Replacing the long-range repulsion in a 12-dot piece of the triangular lattice by a short-range lower bound

The dots, with one orbital each, lie on a triangular grid:

     1
   2   3   4
 5       6   7   8   9
              10  11
                12

The 18 nearest-neighbour bonds are 1–2–3–4, 6–7–8–9, 10–11–12, 1–3, 2–5, 3–6, 4–6, 4–7, 7–10, 8–10, 8–11, 9–11 and 10–12. The Hamiltonian is H = −t Σ hᵢⱼ + U Σ nᵢ↑nᵢ↓ + Σ Vᵢⱼnᵢnⱼ, where hᵢⱼ = Σσ (c†ᵢσ cⱼσ + h.c.) hops along a bond. Here t = 1 and U = 6, so energies are in units of t. The last sum has each pair of dots once. At r spacings apart, Vᵢⱼ is 2/r rounded to 0.01.

E₀ is the lowest energy of this finite extended Hubbard model with three electrons. How much of the repulsion can a short-range model keep, while staying below it as an operator?

Bounds are rounded outwards (lower ones down, upper ones up), and the uniform repulsion W is rounded down. Errors come from the printed numbers.

Up to one-body terms the repulsion is ½Σᵢⱼ Vᵢⱼnᵢnⱼ, with Vᵢᵢ = U. Some of its rows are:
dot 1: 6.00, 2.00, 2.00, 1.15, 1.00, 1.00, 0.76, 0.58, 0.46, 0.55, 0.46, 0.44
dot 2: 2.00, 6.00, 2.00, 1.00, 2.00, 1.15, 0.76, 0.55, 0.44, 0.58, 0.46, 0.46
dot 3: 2.00, 2.00, 6.00, 2.00, 1.15, 2.00, 1.15, 0.76, 0.55, 0.76, 0.58, 0.55
dot 4: 1.15, 1.00, 2.00, 6.00, 0.76, 2.00, 2.00, 1.15, 0.76, 1.00, 0.76, 0.67
dot 5: 1.00, 2.00, 1.15, 0.76, 6.00, 1.00, 0.67, 0.50, 0.40, 0.55, 0.44, 0.46
dot 6: 1.00, 1.15, 2.00, 2.00, 1.00, 6.00, 2.00, 1.00, 0.67, 1.15, 0.76, 0.76

Put xᵢ = nᵢ − ρᵢ, with ρ = (0.24, 0.32, 0.3, 0.17, 0.08, 0.16, 0.28, 0.34, 0.2, 0.34, 0.38, 0.19) rounded from the density of H's numerical ground state, so that Σxᵢ = 0; all eigenvalues below are on such neutral vectors. If V − W is positive semidefinite on them, dropping ½x·(V − W)x can only lower the energy. This is Onsager's argument, and it leaves the repulsion W and a one-body potential. The simpler model's ground state, tried in the full H, also gives an upper bound. A uniform on-site W can be as large as V's least eigenvalue, 3.226, whose charge pattern is (0.07, 0.21, −0.47, 0.32, −0.11, 0.33, −0.59, 0.25, −0.05, 0.25, −0.17, −0.04). With W = 3.22, the dropped term's mean in H's numerical ground state is spread over V's eigenvectors as follows.

eigenvalue v | ⟨x²⟩ along it | ½(v − 3.22)⟨x²⟩
3.226 | 0.2658 | 0.001
3.499 | 0.2840 | 0.040
3.538 | 0.3023 | 0.048
3.620 | 0.2570 | 0.051
3.804 | 0.2478 | 0.072
3.991 | 0.1689 | 0.065
4.659 | 0.2227 | 0.160
5.214 | 0.1502 | 0.150
5.518 | 0.1900 | 0.218
6.792 | 0.1329 | 0.237
9.937 | 0.0600 | 0.202

A small semidefinite program then chooses, for each of three ranges, a W that is positive semidefinite on neutral vectors and makes that mean nearly least, and V − W ⪰ 0 is checked exactly after rounding. The longest-ranged W is not shown. The table has each entry where some W isn't 0.

dot or pair | V | W on-site | W up to one bond
1 | 6.00 | 4.09 | 4.65
2 | 6.00 | 3.29 | 4.71
3 | 6.00 | 3.04 | 4.29
4 | 6.00 | 3.68 | 4.36
5 | 6.00 | 3.67 | 5.06
6 | 6.00 | 3.64 | 4.30
7 | 6.00 | 2.85 | 4.42
8 | 6.00 | 3.39 | 4.49
9 | 6.00 | 3.71 | 4.97
10 | 6.00 | 3.39 | 4.48
11 | 6.00 | 3.47 | 4.70
12 | 6.00 | 3.76 | 4.96
1–2 | 2.00 | 0 | 0.76
1–3 | 2.00 | 0 | 0.60
2–3 | 2.00 | 0 | 0.61
2–5 | 2.00 | 0 | 0.94
3–4 | 2.00 | 0 | 0.63
3–6 | 2.00 | 0 | 0.60
4–6 | 2.00 | 0 | 0.81
4–7 | 2.00 | 0 | 0.72
6–7 | 2.00 | 0 | 0.69
7–8 | 2.00 | 0 | 0.64
7–10 | 2.00 | 0 | 0.63
8–9 | 2.00 | 0 | 0.82
8–10 | 2.00 | 0 | 0.56
8–11 | 2.00 | 0 | 0.71
9–11 | 2.00 | 0 | 0.87
10–11 | 2.00 | 0 | 0.70
10–12 | 2.00 | 0 | 0.82
11–12 | 2.00 | 0 | 0.88

Each interacting model's energy is certified by Cholesky factorization in every spin sector, in about 0.06 s. The best determinant found gives −5.541, which is 0.283 above the last row's upper bound. Errors are measured from that bound, as shares of this correlation energy.

W | largest eigenvalue of V − W | dropped term's mean in H's state | Σ⟨nᵢ↑nᵢ↓⟩ in the simpler model | E₀ ≥ | E₀ ≤ | lower bound's error
none (Hartree) | 9.94 | 4.918 | 0.17 | −11.228 | −4.910 | 1910%
uniform on-site | 6.72 | 1.244 | 0.08 | −7.187 | −5.651 | 482%
on-site | 6.44 | 0.980 | 0.08 | −6.905 | −5.675 | 382%
up to one bond | 3.32 | 0.255 | 0.06 | −6.101 | −5.799 | 98%
up to two bonds | 0.49 | 0.074 | 0.06 | −5.900 | −5.824 | 27%
all of V | 0.00 | 0.000 | 0.06 | −5.825 | −5.824 | –

Cutting V off in the fluctuations x, while keeping the one-body potential, isn't safe. Taking U alone or U and the bonds' Vᵢⱼ as W leaves least eigenvalues of −2.77 and −3.07 in V − W, and gives energies of about −3.950 and −5.555, both above E₀.